Anticommutation bounds for the Kitaev model in a field on a trivalent cage of 2 triangles, 3 quadrilaterals and 4 hexagons

With Pauli matrices X, Y, Z on 14 sites, H is the sum of
3XᵢXⱼ on i–j = 1–14, 2–3, 4–5, 6–7, 8–9, 10–11, 12–13
3YᵢYⱼ on i–j = 1–13, 2–4, 3–8, 5–12, 6–11, 7–10, 9–14
2ZᵢZⱼ on i–j = 1–2, 3–4, 5–6, 7–8, 9–10, 11–12, 13–14
−Zᵢ on every site
Bound its lowest eigenvalue E₀.

Bounds, including those on the stars' eigenvalues, are rounded outwards (lower ones down, upper ones up). Percentages come from the printed bounds.

The 35 terms alone give E₀ ≥ −14×3 − 7×2 − 14×1 = −70. If strings P anticommute in pairs, (Σ cP)² = Σ c². Split H into such groups, and add up their minima:
  3X₁X₁₄ + 3Y₁Y₁₃ + 2Z₁₃Z₁₄ ≥ −√22
  3X₂X₃ + 3Y₃Y₈ + 2Z₃Z₄ ≥ −√22
  3X₄X₅ + 3Y₅Y₁₂ + 2Z₅Z₆ ≥ −√22
  3X₆X₇ + 3Y₇Y₁₀ + 2Z₇Z₈ ≥ −√22
  3X₈X₉ + 3Y₉Y₁₄ + 2Z₉Z₁₀ ≥ −√22
  3X₁₀X₁₁ + 3Y₆Y₁₁ + 2Z₁₁Z₁₂ ≥ −√22
  3X₁₂X₁₃ − Z₁₃ ≥ −√10
  3Y₂Y₄ + 2Z₁Z₂ ≥ −√13
  the 13 terms left, one by one, ≥ −13
So E₀ ≥ −6×√22 − √10 − √13 − 13×1 ≥ −47.911.

Halving some terms between two groups does better:
  1.5X₁X₁₄ + 1.5Y₁Y₁₃ − Z₁ ≥ −√5.5
  1.5X₁X₁₄ + 1.5Y₉Y₁₄ + 2Z₁₃Z₁₄ ≥ −√8.5
  1.5X₂X₃ + 1.5Y₂Y₄ + 2Z₁Z₂ ≥ −√8.5
  1.5X₂X₃ + 1.5Y₃Y₈ + 2Z₃Z₄ ≥ −√8.5
  1.5X₄X₅ + 1.5Y₂Y₄ − Z₄ ≥ −√5.5
  1.5X₄X₅ + 1.5Y₅Y₁₂ + 2Z₅Z₆ ≥ −√8.5
  1.5X₆X₇ + 1.5Y₆Y₁₁ − Z₆ ≥ −√5.5
  1.5X₆X₇ + 1.5Y₇Y₁₀ + 2Z₇Z₈ ≥ −√8.5
  1.5X₈X₉ + 1.5Y₃Y₈ − Z₈ ≥ −√5.5
  1.5X₈X₉ + 1.5Y₉Y₁₄ + 2Z₉Z₁₀ ≥ −√8.5
  1.5X₁₀X₁₁ + 1.5Y₆Y₁₁ + 2Z₁₁Z₁₂ ≥ −√8.5
  1.5X₁₀X₁₁ + 1.5Y₇Y₁₀ − Z₁₀ ≥ −√5.5
  1.5X₁₂X₁₃ + 1.5Y₁Y₁₃ − Z₁₃ ≥ −√5.5
  1.5X₁₂X₁₃ + 1.5Y₅Y₁₂ − Z₁₂ ≥ −√5.5
  the 7 terms left, one by one, ≥ −7
So E₀ ≥ −7×√5.5 − 7×√8.5 − 7×1 ≥ −43.825.

Or split H into stars, each with the field on a site and half of each of its bonds. Their lowest eigenvalues are at least −2.916 for {1…14}, so E₀ ≥ −40.824.

From above, take a stabilizer state with X₁X₁₄ = X₂X₃ = X₄X₅ = X₆X₇ = X₈X₉ = X₁₀X₁₁ = X₁₂X₁₃ = −1. The other 28 terms average 0, as each anticommutes with one of these (Y₁Y₁₃ with X₁X₁₄, Y₂Y₄ with X₂X₃, Y₃Y₈ with X₂X₃, Y₅Y₁₂ with X₄X₅, Y₆Y₁₁ with X₆X₇, Y₇Y₁₀ with X₆X₇, Y₉Y₁₄ with X₁X₁₄, Z₁Z₂ with X₁X₁₄, …). So E₀ ≤ −7×3 = −21.

A Lanczos vector on 16,384 states certifies E₀ ≤ −31.92413. Relative to that upper bound, the groups are 37% off, the stars 28% and the stabilizer state 34%. A moment bound minimizes ⟨H⟩ requiring only ⟨O†O⟩ ≥ 0, for O in the span of 1 and:
  the 42 single Paulis (114 moments after symmetry): E₀ ≥ −56.001, 75% off
  the 35 terms, knowing only which anticommute (Lovász): E₀ ≥ −40.817, 28% off
  the terms, with their true products (284 moments): E₀ ≥ −34.295, 7.4% off
  + all strings on a site or bond (1820 moments, 3 s): E₀ ≥ −33.847, 6.0% off
  + products of touching terms (2613 moments, 8 s): E₀ ≥ −32.417, 1.5% off

Uncertified means of each type of term:
term | Lovász | last relaxation | a ground state
XX | −0.515 | −0.602 | −0.598
YY | −0.515 | −0.609 | −0.613
ZZ | −0.686 | −0.292 | −0.272
Z | 0.686 | 0.207 | 0.192